A ground-state bootstrap for a spin-½ chain with XIZ, ZIX, XZ and ZX terms

Each site n ∈ ℤ has a spin ½, with Pauli matrices Xₙ, Yₙ, Zₙ, and

H = Σₙ [−XₙZₙ₊₂ − ZₙXₙ₊₂ + 1.5 (XₙZₙ₊₁ + ZₙXₙ₊₁)].

Without a trial state, bound ⟨ZₙZₙ₊₁⟩ and the energy per site, e, in every translation-invariant ground state.

Bounds are rounded outwards (lower ones down, upper ones up). Widths and percentages come from the printed bounds.

A ground state is stationary and no local operator A can lower its energy, so ⟨[H, A]⟩ = 0 and ⟨A†[H, A]⟩ ≥ 0. Here

[H, Xₙ] = 2i(1.5Xₙ₋₁Yₙ + 1.5YₙXₙ₊₁ − Xₙ₋₂Yₙ − YₙXₙ₊₂),
[H, Yₙ] = 2i(−1.5Xₙ₋₁Xₙ + 1.5Zₙ₋₁Zₙ − 1.5XₙXₙ₊₁ + 1.5ZₙZₙ₊₁ + Xₙ₋₂Xₙ − Zₙ₋₂Zₙ + XₙXₙ₊₂ − ZₙZₙ₊₂),
[H, Zₙ] = 2i(−1.5Zₙ₋₁Yₙ − 1.5YₙZₙ₊₁ + Zₙ₋₂Yₙ + YₙZₙ₊₂).

A semidefinite program over locally translation-invariant density matrices on four spins gives only ⟨ZₙZₙ₊₁⟩ ≥ −1. Each line adds one equation, or the real part of one inequality, rescaled and with its strings translated to the origin. It was picked for its gain and brevity, from up to 12 violated ones tried at that step. Its value at the previous optimum and the program's new bound follow. Any last steps that gained almost nothing are left out.
- A = Y₁: ⟨3X₁X₂ − 3Z₁Z₂ − 2X₁X₃ + 2Z₁Z₃⟩ = 0 (was 5.00), and now ⟨ZₙZₙ₊₁⟩ ≥ −0.708.
- A = X₂ + 2Z₂ + iZ₁Y₂: ⟨6X₁X₂ − 11X₁Z₂ − 12Z₁X₂ + 10Z₁Z₂ − 4X₁X₃ + 8X₁Z₃ + 11Z₁X₃ − 10Z₁Z₃ − 2Z₁X₄ + 4Z₁Z₄⟩ ≥ 6 (was −21.14), and now ⟨ZₙZₙ₊₁⟩ ≥ −0.545.

Starting afresh from ⟨ZₙZₙ₊₁⟩ ≤ 1:
- A = 2X₂ − Z₂ − iX₁Y₂: ⟨2X₁X₂ + 12X₁Z₂ + 7Z₁X₂ + 6Z₁Z₂ + 2X₁X₃ − 5X₁Z₃ − 8Z₁X₃ − 4Z₁Z₃ − 4X₁X₄ − 2X₁Z₄⟩ ≤ −6 (was 2.00), and now ⟨ZₙZₙ₊₁⟩ ≤ 0.597.
- A = 2X₁ − iX₁Y₂ − 2iY₁X₂: ⟨4X₁X₂ − 25X₁Z₂ − 43Z₁X₂ − 16X₁X₃ + 26X₁Z₃ + 26Z₁X₃ − 8Z₁Z₃ + 16X₁X₄ + 8X₁Z₄ + 8Z₁X₄⟩ ≥ 24 (was 16.44), and now ⟨ZₙZₙ₊₁⟩ ≤ 0.560.
- A = 2X₁ − iX₁Y₂ − iY₁X₂: ⟨2X₁X₂ + 10X₁Z₂ + 10Z₁X₂ + 2X₁X₃ − 7X₁Z₃ − 7Z₁X₃ + 4Z₁Z₃ − 4X₁X₄ − 2X₁Z₄ − 2Z₁X₄⟩ ≤ −6 (was −5.17), and now ⟨ZₙZₙ₊₁⟩ ≤ 0.555.
- A = Y₁: ⟨3X₁X₂ − 3Z₁Z₂ − 2X₁X₃ + 2Z₁Z₃⟩ = 0 (was −0.95), and now ⟨ZₙZₙ₊₁⟩ ≤ 0.512.

Starting afresh from e ≤ 2.916:
- A = Z₂ − iY₁Z₂ + 2iZ₁Y₂: ⟨16X₁Z₂ + 25Z₁X₂ − 7Z₁Z₂ − 2X₁X₃ − 22X₁Z₃ − 22Z₁X₃ + 8Z₁Z₃ + 4X₁Z₄ + 4Z₁X₄ − 4Z₁Z₄⟩ ≤ −6 (was 60.86), and now e ≤ 0.445.
- A = 2X₂ − Z₂ − 2iX₁Y₂: ⟨4X₁X₂ − 51X₁Z₂ − 19Z₁X₂ − 12Z₁Z₂ − 16X₁X₃ + 22X₁Z₃ + 34Z₁X₃ + 8Z₁Z₃ + 16X₁X₄ + 8X₁Z₄⟩ ≥ 24 (was −16.04), and now e ≤ 0.003.
- A = Z₂ + iY₁X₂ + iZ₁Y₂: ⟨4X₁X₂ + 3X₁Z₂ − 6Y₁Y₂ + 21Z₁X₂ − 6X₁X₃ − 14X₁Z₃ − 14Z₁X₃ + 4X₁X₄⟩ ≤ −6 (was 5.55), and now e ≤ −0.199.

The state may be averaged over complex conjugation and over the Pauli strings that commute with H, which settles many equations. With the remaining ones that fit the window (for single strings A within it), and the inequalities of all A on k adjacent spins, the bounds are as follows. Widths are those of e, relative to the estimate |e| ≈ 2.67849 from the trial state below.

spins | k | equations | ⟨ZₙZₙ₊₁⟩ | e | width / |e| | time
3 | 1 | 1 | −0.556 to 0.755 | −2.916 to 0.001 | 109% | 0.07 s
4 | 2 | 1 | −0.493 to 0.156 | −2.916 to −0.826 | 78% | 0.1 s
5 | 3 | 14 | −0.406 to −0.007 | −2.710 to −1.346 | 51% | 0.5 s
6 | 3 | 42 | −0.403 to −0.057 | −2.710 to −1.452 | 47% | 6 s

A matrix-product state of bond dimension 32 has ⟨ZₙZₙ₊₁⟩ = −0.3968 and proves e ≤ −2.67849. On six spins:

conditions | ⟨ZₙZₙ₊₁⟩
equations only | −0.438 to 0.899
equations, k = 1 | −0.429 to 0.695
equations, k = 2 | −0.423 to 0.029
equations, k = 3 | −0.403 to −0.057
e ≤ −2.67849 only | −0.476 to −0.264
equations, k = 3, e ≤ −2.67849 | −0.402 to −0.358

The interval from commutators, of width 0.346, is 1.6 times wider than the one from the trial energy, of width 0.212. On six spins positivity alone gives e ≥ −2.710, and commutators add nothing to these digits. Without a trial state, the best bounds are −0.403 ≤ ⟨ZₙZₙ₊₁⟩ ≤ −0.057 and −2.710 ≤ e ≤ −1.452. They come from the first table's row for six spins. The programs' certificates are not printed.